A ladder of bounds on the lowest ¹Σ⁺, ³Σ⁺ and ³Π levels of CH₃⁷⁺ (line, R = 1 bohr)

Two electrons move in the continuum around fixed nuclei: C, H(1), H(2) and H(3) lie on a line in that order, with spacing R, where R = 1. In atomic units Ĥ = h₁ + h₂ + 1/r₁₂, with h = −∇²/2 − 6/r_C − 1/r_H(1) − 1/r_H(2) − 1/r_H(3). Energies omit the nuclear repulsion, 2·1/1 + 6/1 + 1/2 + 6/2 + 6/3 = 13.5. The point group is C∞v, of whose rotations about the z axis only multiples of 45° are used to sort the states. In each of the sectors ¹Σ⁺ (totally symmetric), ³Σ⁺ and ³Π (transforming like x), the levels are E₀ ≤ E₁ ≤ …, with each multiplet counted once. Enclose E₀.

Bounds are rounded outwards (lower ones and ρ down, upper ones up). Percentage gaps come from the printed numbers.

The simplest bound unites the centres. With the hydrogen-like g_A = −∇²/2 − 9/r_A, h = (2/3)g_C + (1/9)g_H(1) + (1/9)g_H(2) + (1/9)g_H(3), so dropping the repulsion and filling each g's shells gives at least −81 for singlets (1s²) and −50.625 for triplets (1s 2s). The states of h below −2.49 are counted by the eigenvalues above 1 of its Birman–Schwinger kernel. Expanding that in 1540 Sturmians, with a bound on the rest, shows that eigenvalue number 19 is at most 0.964, so there are only 18: 8×σ + 4×π + δ. Gaussian orbitals |i⟩ approximate those, and 6×σ + 3×π + δ more allow for correlation. Bounds on their residuals prove h ≥ Σ eᵢ|i⟩⟨i| − 2.49(1 − P), where P projects on all 32. These are the main ones used below, with their radius about the centre of charge, their mean inverse distance from each kind of centre (which shows where they sit) and their e:

orbital | √⟨r²⟩ | ⟨1/r_C⟩ | ⟨1/r_H(1)⟩ | ⟨1/r_H(2)⟩ | ⟨1/r_H(3)⟩ | e
1σ | 0.722 | 6.00 | 1.00 | 0.50 | 0.33 | −19.844
2σ | 0.750 | 1.42 | 1.81 | 0.78 | 0.44 | −7.208
1π | 1.05 | 1.53 | 0.91 | 0.50 | 0.34 | −6.201
3σ | 1.40 | 1.55 | 0.67 | 0.41 | 0.29 | −5.842
4σ | 1.5 | 0.77 | 1.02 | 1.47 | 0.82 | −4.848
2π | 1.5 | 0.76 | 0.85 | 0.69 | 0.46 | −3.797
5σ | 1.8 | 0.72 | 0.98 | 0.66 | 0.61 | −3.641
3π | 2.1 | 0.73 | 0.55 | 0.38 | 0.28 | −3.131
4π | 2.2 | 0.53 | 0.56 | 0.64 | 0.58 | −2.623

¹Σ⁺ has 14·15/2 (σ⊗σ) + 7·8/2 (π⊗π) + 2·3/2 (δ⊗δ) = 136 configurations. ³Σ⁺ has 14·13/2 (σ⊗σ) + 7·6/2 (π⊗π) + 2·1/2 (δ⊗δ) = 113 configurations. ³Π has 14·7 (σ⊗π) + 7·2 (π⊗δ) = 112 configurations. Without repulsion a configuration has its bare energy, the sum of its e. A state with an electron outside P is only known to lie above −19.844 − 2.49 = −22.334, a ceiling on every bound from these orbitals. Bazley's projection restores part of the repulsion: by Cauchy–Schwarz, 1/r₁₂ is at least the operator that is (Q r₁₂ Q)⁻¹ on a set Q of configurations and 0 elsewhere, so that replacement lowers every level.

Alone in Q, a configuration is lifted by 1/⟨r₁₂⟩, which is less than its true ⟨1/r₁₂⟩, while the others stay at their bare energies. The lowest few are:

sector | configuration | bare | ⟨r₁₂⟩ | bare + 1/⟨r₁₂⟩ | ⟨1/r₁₂⟩
¹Σ⁺ | (1σ)² | −19.844 − 19.844 = −39.688 | 0.3647 | −36.95 | 3.75
¹Σ⁺ | 1σ 2σ | −19.844 − 7.208 = −27.052 | 0.9552 | −26.01 | 1.41
¹Σ⁺ | 1σ 3σ | −19.844 − 5.842 = −25.686 | 0.9308 | −24.61 | 1.50
¹Σ⁺ | 1σ 4σ | −19.844 − 4.848 = −24.692 | 1.839 | −24.15 | 0.768
³Σ⁺ | 1σ 2σ | −19.844 − 7.208 = −27.052 | 0.9862 | −26.04 | 1.21
³Σ⁺ | 1σ 3σ | −19.844 − 5.842 = −25.686 | 0.9583 | −24.64 | 1.25
³Σ⁺ | 1σ 4σ | −19.844 − 4.848 = −24.692 | 1.848 | −24.15 | 0.697
³Σ⁺ | 1σ 5σ | −19.844 − 3.641 = −23.485 | 1.822 | −22.94 | 0.706
³Π | 1σ 1π | −19.844 − 6.201 = −26.045 | 0.8762 | −24.90 | 1.38
³Π | 1σ 2π | −19.844 − 3.797 = −23.641 | 1.661 | −23.04 | 0.735
³Π | 1σ 3π | −19.844 − 3.131 = −22.975 | 1.820 | −22.43 | 0.695
³Π | 1σ 4π | −19.844 − 2.623 = −22.467 | 2.449 | −22.06 | 0.517

With Q made of all configurations of the lowest orbitals (17 s in all), each sector's first two levels are bounded as follows:

orbitals | size of Q in ¹Σ⁺ | E₀ ≥ | E₁ ≥ | size of Q in ³Σ⁺ | E₀ ≥ | E₁ ≥ | size of Q in ³Π | E₀ ≥ | E₁ ≥
1 | 1 | −36.946 | −27.052 | 0 | −27.052 | −25.686 | 0 | −26.045 | −23.641
2 | 3 | −36.915 | −25.987 | 1 | −26.038 | −25.686 | 0 | −26.045 | −23.641
4 | 4 | −36.908 | −25.984 | 1 | −26.038 | −25.686 | 2 | −24.902 | −23.641
5 | 7 | −36.860 | −25.981 | 3 | −26.033 | −24.692 | 3 | −24.897 | −23.641
8 | 13 | −36.848 | −25.940 | 7 | −26.000 | −24.631 | 8 | −24.880 | −23.019
12 | 25 | −36.836 | −25.914 | 16 | −25.980 | −24.627 | 14 | −24.878 | −23.019
18 | 47 | −36.822 | −25.911 | 34 | −25.978 | −24.592 | 36 | −24.847 | −23.001
25 | 84 | −36.725 | −25.863 | 66 | −25.946 | −24.539 | 65 | −24.792 | −22.984
32 | 136 | −36.353 | −25.797 | 113 | −25.913 | −24.499 | 112 | −24.749 | −22.958

For a normalized ψ of K symmetrized correlated Gaussians, λ = ⟨Ĥ⟩ is an upper bound and r = (Ĥ − λ)ψ is the residual. If λ < ρ ≤ E₁, then (Ĥ − E₀)(Ĥ − ρ) ≥ 0, which gives Temple's E₀ ≥ λ − ‖r‖²/(ρ − λ). Even with half its kinetic energy, h is certified to stay above −42. So with T the electrons' kinetic energy and any s > 0, Ĥ + c ≥ (T + s)/2 for c = 84 + s/2. Dividing the product by Ĥ + c discounts the residual's short wavelengths, and gives the weighted bound E₀ ≥ λ − μ(ρ + c)/(ρ − λ) for a certified μ ≥ 2⟨r|(T + s)⁻¹|r⟩. Both norms are rounded up far enough to cover the rounding of λ.

¹Σ⁺ has ρ = −25.797, s = 20 and c = 94:

K | λ | ‖r‖² | μ | Temple's bound | weighted bound | seconds
2 | −35.322 | 632 | 1.63 | −101.7 | −46.994 | 0.03
4 | −35.895 | 434 | 0.433 | −78.9 | −38.820 | 0.05
8 | −36.064 | 147 | 0.0440 | −50.4 | −36.357 | 0.1
16 | −36.0796 | 92.0 | 0.00651 | −45.03 | −36.1228 | 0.2
32 | −36.08204 | 28.5 | 0.000381 | −38.86 | −36.08457 | 0.6
64 | −36.082179 | 11.1 | 2.12×10⁻⁵ | −37.17 | −36.082320 | 1.9
128 | −36.0821858 | 6.46 | 2.44×10⁻⁶ | −36.711 | −36.0822020 | 6.5

In the last row ρ − λ = 10.2851858, so the weighted bound subtracts 2.44×10⁻⁶·68.203/10.2851858 ≤ 0.0000162.

³Σ⁺ has ρ = −24.499, s = 20 and c = 94:

K | λ | ‖r‖² | μ | Temple's bound | weighted bound | seconds
4 | −25.624 | 183 | 0.182 | −188.3 | −36.868 | 0.06
8 | −25.792 | 197 | 0.163 | −178.2 | −34.554 | 0.1
16 | −25.871 | 99.3 | 0.0408 | −98.3 | −27.938 | 0.3
32 | −25.892 | 47.4 | 0.00875 | −60.0 | −26.329 | 0.6
64 | −25.8966 | 22.2 | 0.000891 | −41.8 | −25.9410 | 1.8
128 | −25.89703 | 7.95 | 7.20×10⁻⁵ | −31.59 | −25.90061 | 5.8
256 | −25.897054 | 5.49 | 1.22×10⁻⁵ | −29.83 | −25.897661 | 23

In the last row ρ − λ = 1.398054, so the weighted bound subtracts 1.22×10⁻⁵·69.501/1.398054 ≤ 0.000607.

³Π has ρ = −22.958, s = 20 and c = 94 (its Gaussians also reach ³Φ, which Bazley's bound puts above −22.334):

K | λ | ‖r‖² | μ | Temple's bound | weighted bound | seconds
2 | −23.963 | 365 | 1.25 | −387.2 | −112.324 | 0.03
4 | −24.530 | 264 | 0.350 | −192.5 | −40.348 | 0.08
8 | −24.695 | 145 | 0.0587 | −108.2 | −27.096 | 0.2
16 | −24.722 | 63.8 | 0.0107 | −60.9 | −25.153 | 0.4
32 | −24.7276 | 28.0 | 0.00125 | −40.6 | −24.7778 | 1.1
64 | −24.72817 | 11.9 | 0.000201 | −31.46 | −24.73624 | 3.2
128 | −24.72824 | 6.33 | 5.85×10⁻⁵ | −28.31 | −24.73059 | 11

In the last row ρ − λ = 1.77024, so the weighted bound subtracts 5.85×10⁻⁵·71.042/1.77024 ≤ 0.00235.

Here are the lower bounds together. In brackets is each one's gap to the best upper bound, relative to the ionization energy (the ion's ground energy, from a separate trial function, less this level's upper bound: −19.837 + 36.082 = 16.245 for ¹Σ⁺, −19.837 + 25.897 = 6.060 for ³Σ⁺, −19.837 + 24.728 = 4.891 for ³Π).

method | ¹Σ⁺ | ³Σ⁺ | ³Π
united centres | −81 (277%) | −50.625 (408%) | −50.625 (529%)
bare | −39.688 (22%) | −27.052 (19%) | −26.045 (27%)
Bazley, one configuration | −36.946 (5.3%) | −26.038 (2.3%) | −24.904 (3.6%)
Bazley, 32 orbitals | −36.353 (1.7%) | −25.913 (0.26%) | −24.749 (0.42%)
Temple | −36.711 (3.9%) | −29.83 (65%) | −28.31 (73%)
weighted | −36.0822020 (0.00010%) | −25.897661 (0.010%) | −24.73059 (0.048%)
E₀ ∈ | [−36.0822020, −36.0821858] | [−25.897661, −25.897054] | [−24.73059, −24.72824]

³Σ⁺ − ¹Σ⁺ is in [10.1845248, 10.1851480], and the first row whose bound on ³Σ⁺ proves that order is "bare". ³Π − ¹Σ⁺ is in [11.3515958, 11.3539620], and the first row whose bound on ³Π proves that order is "bare". Adding 13.5 for the centres puts ¹Σ⁺ above −22.583, at least 9.764 above separated ground-state C⁴⁺ + H⁺ + H⁺ + H⁺ (at most −(6 − 5/16)² ≤ −32.347, by a screened 1s² trial function). Adding 13.5 for the centres puts ³Σ⁺ above −12.398, at least 6.102 above separated ground-state C⁵⁺ + H + H⁺ + H⁺ (−18 − 1/2 = −18.5). The lowest triplet is ³Σ⁺, as the same methods give ³Π ≥ −24.73059, ³Δ ≥ −22.525 and at least −22.334 in every other sector. The last trial functions have these means, which are not bounds (Σ runs over the electrons, and equivalent centres are averaged):

state | kinetic energy | r₁₂ | 1/r₁₂ | Σ1/r_C | Σ1/r_H(1) | Σ1/r_H(2) | Σ1/r_H(3)
¹Σ⁺ | 32.378 | 0.396 | 3.436 | 11.368 | 2.014 | 1.003 | 0.668
³Σ⁺ | 21.351 | 1.10 | 1.082 | 7.227 | 2.816 | 1.356 | 0.798
³Π | 21.504 | 0.983 | 1.235 | 7.314 | 1.896 | 1.012 | 0.677